Bounds on the charge gap of a 10-site piece of the square lattice in the Hubbard model

The sites, with one orbital each, lie on a square grid:

 1   2       3
 4   5   6   7   8
     9  10

The 11 nearest-neighbour bonds are 1–2, 4–5–6–7–8, 9–10, 1–4, 2–5, 3–7, 5–9 and 6–10. The Hamiltonian is H = −Σ tᵢⱼhᵢⱼ + U Σ nᵢ↑nᵢ↓, where hᵢⱼ = Σσ (c†ᵢσ cⱼσ + h.c.) hops along a bond. The hopping tᵢⱼ is 0.5 on the diagonals 1–5, 2–4, 2–6, 3–6, 3–8, 4–9, 5–10, 6–9 and 7–10, and 1 on the other bonds, with U = 2.

E(N) is the lowest energy of this finite lattice model with N electrons and any spin. We bound Δ = E(11) + E(9) − 2E(10).

Bounds are rounded outwards (lower ones down, upper ones up). Differences and percentages come from the printed numbers.

The one-electron levels are −3.4515, −2.0990, −1.1521, 0, 0.4788, 0.5943, 0.9457, 1.4298, 1.4871 and 1.7668, so 10 free electrons close a shell below a gap of 0.1155. Site by site, the frontier orbitals are (0.09, 0.26, −0.67, −0.28, −0.05, −0.05, 0.06, 0.57, −0.08, 0.25) at 0.4788 and (0.57, −0.22, −0.04, 0.12, −0.48, −0.04, 0.19, −0.28, −0.11, 0.50) at 0.5943.

energy | N = 9 | N = 10 | N = 11 | second difference
free electrons | −12.9264 | −12.4476 | −11.8533 | 0.1155
least interaction energy | 0 | 0 | 2 | 2
best determinant found (upper bounds) | −9.045 | −7.790 | −6.032 | 0.503
Lanczos vector (upper bounds) | −9.573 | −8.296 | −6.545 | 0.474

The Lanczos vectors have spins 1/2, 1 and 1/2. To prove Δ > 0, lower bounds on E(9) and E(11) must add up to more than 2×(−8.296) = −16.592. For each N we minimize ⟨H⟩ over moments for which ⟨A†B⟩ is a positive semidefinite matrix and ⟨A†(Σnᵢ − N)⟩ = 0, and verify the dual solution in interval arithmetic. For N = 9 and 11 every multiplet has a member with total Sᶻ = ½, so that is fixed too. Rung 0 draws A and B from 1, cᵢσ, nᵢ, nᵢ↑nᵢ↓, cᵢ↑cᵢ↓ and the spins Sᵢ, and each later rung adds a family, all together with adjoints, spin-rotated images and i ↔ j.

rung | added | most moments | seconds | E(9) ≥ | E(10) ≥ | E(11) ≥ | Δ ≥ | Δ ≤
0 | – | 615 | 0.3 | −12.906 | −12.244 | −9.775 | −6.089 | 8.370
1 | nᵢ↓cᵢ↑ on the 10 sites | 885 | 0.5 | −10.356 | −9.209 | −7.425 | −1.189 | 2.300
2 | Sᶻᵢcⱼ↑ + S⁻ᵢcⱼ↓ on the 11 nearest-neighbour bonds | 2046 | 6.4 | −10.056 | −8.814 | −7.086 | −0.550 | 1.510
3 | c†ⱼ↓cᵢ↑cᵢ↓ on the 11 nearest-neighbour bonds | 3824 | 40 | −10.033 | −8.787 | −7.058 | −0.499 | 1.456

No rung decides the sign of Δ, which the trial states put at 0.474. The last brackets on the three energies are 0.460, 0.491 and 0.513 wide, which makes that on Δ 1.955 wide, or 412% of the trial states' |Δ|.

Rung 2 gives these bounds when it is told less about the sector.

rung 2 with | E(9) ≥ | E(10) ≥ | E(11) ≥ | Δ ≥ | Δ ≤
no condition on Sᶻ | −10.101 | −8.814 | −7.121 | −0.630 | 1.510
only ⟨Σnᵢ⟩ = N | −10.101 | −8.814 | −7.121 | −0.630 | 1.510

These are some of the last rung's uncertified moments, with the trial states' in brackets.

moment | N = 9 | N = 10 | N = 11
⟨n₁⟩ | 0.899 (0.789) | 1.022 (1.020) | 1.123 (1.138)
⟨n₂⟩ | 0.923 (0.961) | 1.016 (1.022) | 1.119 (1.101)
⟨n₃⟩ | 0.947 (1.011) | 1.055 (1.055) | 1.144 (1.165)
⟨n₄⟩ | 0.913 (0.954) | 1.012 (1.006) | 1.113 (1.078)
⟨n₅⟩ | 0.771 (0.673) | 0.901 (0.907) | 1.012 (1.022)
⟨n₆⟩ | 0.874 (0.918) | 0.968 (0.963) | 1.069 (1.021)
⟨n₇⟩ | 0.847 (0.889) | 0.923 (0.912) | 1.012 (1.034)
Σ⟨nᵢ↑nᵢ↓⟩ | 1.067 (1.344) | 1.409 (1.662) | 1.978 (2.245)

Around other electron numbers, rung 2 gives:

N | E(N) ≥ | E(N) ≤ | Δ ≥ | trial Δ | Δ ≤
6 | −12.010 | −11.920 | – | – | –
7 | −11.639 | −11.456 | −0.193 | 0.289 | 0.655
8 | −11.095 | −10.703 | −0.289 | 0.377 | 1.161
9 | −10.056 | −9.573 | −0.763 | 0.147 | 1.113
10 | −8.814 | −8.296 | −0.550 | 0.474 | 1.510
11 | −7.086 | −6.545 | −0.762 | 0.216 | 1.298
12 | −5.038 | −4.578 | −0.565 | 0.276 | 1.196
13 | −2.635 | −2.335 | −0.445 | 0.251 | 0.851
14 | −0.077 | 0.159 | – | – | –